Young-diagram inequalities for the SU(5) comb on a J₁–J₂ backbone

For each n ∈ ℤ, the sites aₙ and bₙ have five states (colours), P swaps two sites, and

H = Σₙ [P(aₙ, aₙ₊₁) + P(aₙ, bₙ) + P(aₙ, aₙ₊₂)].

Bound the ground-state energy per cell, e, in exact rationals.

Bounds are rounded outwards (lower ones down, upper ones up), but values after ≈ are rounded to the nearest. The gap and percentages come from the printed bounds.

Averaged over n, let x = ⟨P(aₙ, aₙ₊₁)⟩, y = ⟨P(aₙ, bₙ)⟩ and z = ⟨P(aₙ, aₙ₊₂)⟩, so that e = x + y + z. A block here is two groups of sites, with one coupling inside each and one between them. The sum P(A) of all swaps in a group equals Σ(column − row) over the boxes of its Young diagram, which has at most five rows and is written by row lengths. The swaps across are P(A; B) = P(A ∪ B) − P(A) − P(B), and α⊗β → γ gives the diagrams of A, B and A ∪ B. A block's lowest level, averaged over its images under the lattice's symmetries, is a linear inequality on the means, and a linear program combines these.

Single bonds give x ≥ −1, y ≥ −1 and z ≥ −1, so e ≥ −1 − 1 − 1 = −3. Such blocks of three, four or five gain nothing in x, y and z alone.

Blocks of six sites:
- P(a₁, a₂, b₃, a₄, a₅; a₃) is least for [2111]⊗[1] → [21111], at −9 + 5 = −4, so 2x + y + 2z ≥ −4 (the last optimum had −5).
Then e = (1/2)(2x + y + 2z) + (1/2)y ≥ −2 − 1/2 = −5/2 = −2.5. An optimal point is x = −1/2, y = −1, z = −1.

Bring in the uncoupled p = ⟨P(aₙ, bₙ₊₁) + P(bₙ, aₙ₊₁)⟩/2, q = ⟨P(aₙ, bₙ₊₂) + P(bₙ, aₙ₊₂)⟩/2 and r = ⟨P(aₙ, aₙ₊₃)⟩, which must cancel in the end:
- P(a₁, b₂, b₃, a₄; a₂, a₃) − P(a₂, a₃) is least for [1111]⊗[2] → [21111], at (−9 + 6 − 1) − 1 = −5, tied with [211]⊗[11] → [21111], [211]⊗[2] → [2211] and [22]⊗[2] → [222], so x + 2y + 2z + 2p ≥ −5.
- 3P(a₁, b₂, a₄; a₂) − P(a₁, b₂, a₄) is least for [111]⊗[1] → [1111], at 3(−6 + 3) − (−3) = −6, tied with [21]⊗[1] → [211] and [3]⊗[1] → [31], so 3x + 3y + 3z − p − q − r ≥ −6.
- 2P(a₂, a₃, b₃, a₄; a₁, a₅) + P(a₂, a₃, b₃, a₄) is least for [1111]⊗[2] → [21111], at 2(−9 + 6 − 1) + (−6) = −14, tied with [211]⊗[11] → [21111], so 6x + y + 5z + 2p + 4q + 4r ≥ −14.
Then e = (1/19)(x + 2y + 2z + 2p) + (4/19)(3x + 3y + 3z − p − q − r) + (1/19)(6x + y + 5z + 2p + 4q + 4r) + (4/19)y ≥ −5/19 − 24/19 − 14/19 − 4/19 = −47/19 ≈ −2.4737. An optimal point is x = −13/19, y = −1, z = −15/19, p = −7/19, q = −11/19, r = −9/19.

Bring in the uncoupled t = ⟨P(aₙ, aₙ₊₄)⟩, which must cancel in the end:
- P(a₁, a₂, a₃, b₃, a₄, a₅) is least in [21111], at −1 − 2 − 3 − 4 + 1 = −9, so 4x + y + 3z + 2p + 2q + 2r + t ≥ −9.
- P(b₁, a₂, b₃, a₄; a₁, a₃) − P(a₁, a₃) is least for [1111]⊗[2] → [21111], at (−9 + 6 − 1) − 1 = −5, tied with [211]⊗[11] → [21111], [211]⊗[2] → [2211] and [22]⊗[2] → [222], so 3x + 2y − z + 2q + r ≥ −5.
- P(b₁, a₂, b₃, a₅; a₁, a₃) − P(a₁, a₃) is least for [1111]⊗[2] → [21111], at (−9 + 6 − 1) − 1 = −5, tied with [211]⊗[11] → [21111], [211]⊗[2] → [2211] and [22]⊗[2] → [222], so 2x + 2y + 2q + t ≥ −5.
- 3P(a₁, b₃, a₅; a₃) − P(a₁, b₃, a₅) is least for [111]⊗[1] → [1111], at 3(−6 + 3) − (−3) = −6, tied with [21]⊗[1] → [211] and [3]⊗[1] → [31], so 3y + 6z − 2q − t ≥ −6.
- P(a₁, a₂, a₃; b₁, b₂, b₃) is least for [111]⊗[21] → [21111], at −9 + 3 − 0 = −6, tied with [21]⊗[111] → [21111], so 3y + 4p + 2q ≥ −6.
Then e = (1/133)(x + 2y + 2z + 2p) + (24/133)(3x + 3y + 3z − p − q − r) + (1/19)(4x + y + 3z + 2p + 2q + 2r + t) + (10/133)(3x + 2y − z + 2q + r) + (1/133)(2x + 2y + 2q + t) + (8/133)(3y + 6z − 2q − t) + (2/133)(3y + 4p + 2q) ≥ −5/133 − 144/133 − 9/19 − 50/133 − 5/133 − 48/133 − 12/133 = −327/133 ≈ −2.4586. An optimal point is x = −92/133, y = −131/133, z = −104/133, p = −103/266, q = −199/266, r = −32/133, t = −20/133.

All two-group blocks of up to six among nine consecutive sites (ordered a₁, b₁, a₂, …), with 13 unknowns, give e ≥ −255/104 ≈ −2.4519 from 8 inequalities, a separate certificate that is not printed. The uncoupled p, q, r and t were picked with hindsight, by trying subsets of the means in this program's certificate.

From above, take products of antisymmetrized blocks. A swap is −1 inside one, and between blocks its mean is the chance of equal colours. Periods of 1, 2, 3, 4 and 5 cells were searched.
- Single sites, repeated every three cells: give colour 1 to a₁, b₂, b₃, colour 2 to b₁, a₂ and colour 3 to a₃. Then x = 0, y = 0 and z = 0, so e ≤ 0.
- Pairs, repeated every three cells: antisymmetrize a₁b₁ in colours {1, 2}, a₂b₂ in colours {3, 4} and a₃b₃ in colours {1, 5}. Then x = (2×0 + 1/4)/3 = 1/12, y = −1 and z = (1/4 + 2×0)/3 = 1/12, so e ≤ −5/6 ≈ −0.8333.
- Up to five sites, repeated every three cells: antisymmetrize a₂b₂a₃b₃a₄ in a singlet; give colour 1 to b₁. Then x = (1/5 − 2×1)/3 = −3/5, y = (1/5 − 2×1)/3 = −3/5 and z = (2×1/5 − 1)/3 = −1/5, so e ≤ −7/5 = −1.4.

Numerically, weighted clusters of 7 sites certify e ≥ −2.465 (0.2 s), and a matrix-product state of bond dimension 32 certifies e ≤ −1.650 (14 s). The gap between the rational bounds −255/104 (from all two-group blocks) and −7/5 is 1.05, about 47% of the best upper bound's depth below the infinite-temperature energy of 0.6.

The matrix-product state has x = −0.661, y = −0.806, z = −0.183, p = −0.348, q = 0.097, r = 0.222 and t = 0.211 (uncertified).

With coupling J on the z bonds, e = x + y + Jz. Keep to coupled pairs. Other blocks then matter too:
- 2P(a₁, a₃; a₂) − P(a₁, a₃) is least for [11]⊗[1] → [111], at 2(−3 + 1) − (−1) = −3, tied with [2]⊗[1] → [21], so 4x − z ≥ −3.

J | optimal x, y, z | e ≥
0 to 1 | −9/10, −1, −3/5 | −19/10 − (3/5)J
1 to 4 | −1/2, −1, −1 | −3/2 − J